Diffusion coefficient of a generalized exclusion process with up to 3 particles a site

Each site of an infinite chain holds 0 to 3 particles. Strings of adjacent sites change at these rates:
10 ⇌ 01: 1 both ways
11 ⇌ 02: 4 both ways
12 ⇌ 03: 2 both ways
20 ⇌ 11: 4 both ways
21 ⇌ 12: 1 both ways
22 ⇌ 13: 4 both ways
30 ⇌ 21: 2 both ways
31 ⇌ 22: 4 both ways
32 ⇌ 23: 2 both ways
In equilibrium the sites are independent, and 0, 1, 2, 3 have probabilities 1/4, 1/4, 1/4, 1/4. Particles are conserved, so there is no gap: if nothing else is conserved, hydrodynamics predicts that a wave of small wave number k relaxes at the rate Dk². Bound the Green–Kubo coefficient D.

Bounds are rounded outwards (lower ones down, upper ones up). Percentages come from the printed bounds, and the one after “at least” is rounded down.

The density is 3/2, and the particle number's variance per site is χ = 5/4. By the Varadhan–Spohn formula, Dχ is the infimum of ΣPc(d + δG)². The sum is over the forward moves, of probability P, rate c and particle displacement d, and δG is the change in any weighted count G of local patterns. G = 0 gives Dχ ≤ (1/16) + (1/16)(4) + (1/16)(2) + (1/16)(4) + (1/16) + (1/16)(4) + (1/16)(2) + (1/16)(4) + (1/16)(2) = 3/2, so D ≤ 6/5.

Upper bounds. Let N count a pattern, with * for any site. Scaling one count optimally removes b²/A, where b = ΣPc·d·δG and A = ΣPc·δG². For G = N(12) − N(21), the flux Pc splits by (d, δG) as (1, −1): 33/64, (1, 0): 183/256, (1, 1): 31/128, (1, 2): 7/256. The distinct gains from a pattern of up to 2 sites that contains no 0, alone or less its mirror image:
G | b | A | D ≤
N(12) | −7/64 | 77/128 | 1.185
N(13) | 3/32 | 41/64 | 1.190
N(23) | 1/64 | 3/8 | 1.200
N(12) − N(21) | −7/32 | 111/128 | 1.156
N(13) − N(31) | 3/16 | 3/4 | 1.163
N(23) − N(32) | 1/32 | 93/128 | 1.199
Together, N(12) − N(21), N(23) − N(32) and N(13) − N(31) have A = [[111,54,−63], [54,93,−61], [−63,−61,96]]/128 and b = (−7/32, 1/32, 3/16). The weights −A⁻¹b = (0.260, −0.422, −0.347) remove b·A⁻¹b, and give D ≤ 1.092.

Lower bounds. Take other reversible rates a, of either sign, on the same moves, such that forward minus backward rates in a window equal h(window less its last site) − h(window less its first). Then ΣPa·δG = 0 for every G, and Cauchy–Schwarz gives Dχ ≥ (ΣPad)²/Σ(Pa²/c).
With each rule padded to 2 sites, take a = 2 for 10→01, 2 for 11→02, 5 for 12→03, 2 for 20→11, 5 for 21→12, 3 for 22→13, 5 for 30→21, 3 for 31→22, 3 for 32→23. Then h = 2[1] + 2[2] + 5[3], where brackets test a pattern. So Dχ ≥ (15/8)²/(65/16), and D ≥ 9/13.

Optimizing over all patterns, or all such rates, within a window:
sites | independent choices of a | D ≥ | D ≤ | seconds
2 | 3 | 0.6925 | 1.092 | <0.01
3 | 3 | 0.6925 | 1.078 | 0.05
4 | 24 | 1.035 | 1.076 | 1
5 | 78 | 1.049 | – | 1

So 1.049 ≤ D ≤ 1.076, a width of 2.5% of the upper bound. The uncorrelated estimate G = 0 is too high by at least 11%. With the same rates at other densities (a on 4 sites, G on 3):
density | bound from G = 0 | D ≥ | D ≤
51/410 | 1.247 | 1.219 | 1.221
9/20 | 1.261 | 1.158 | 1.170
51/20 | 1.535 | 1.454 | 1.467
1179/410 | 1.883 | 1.865 | 1.867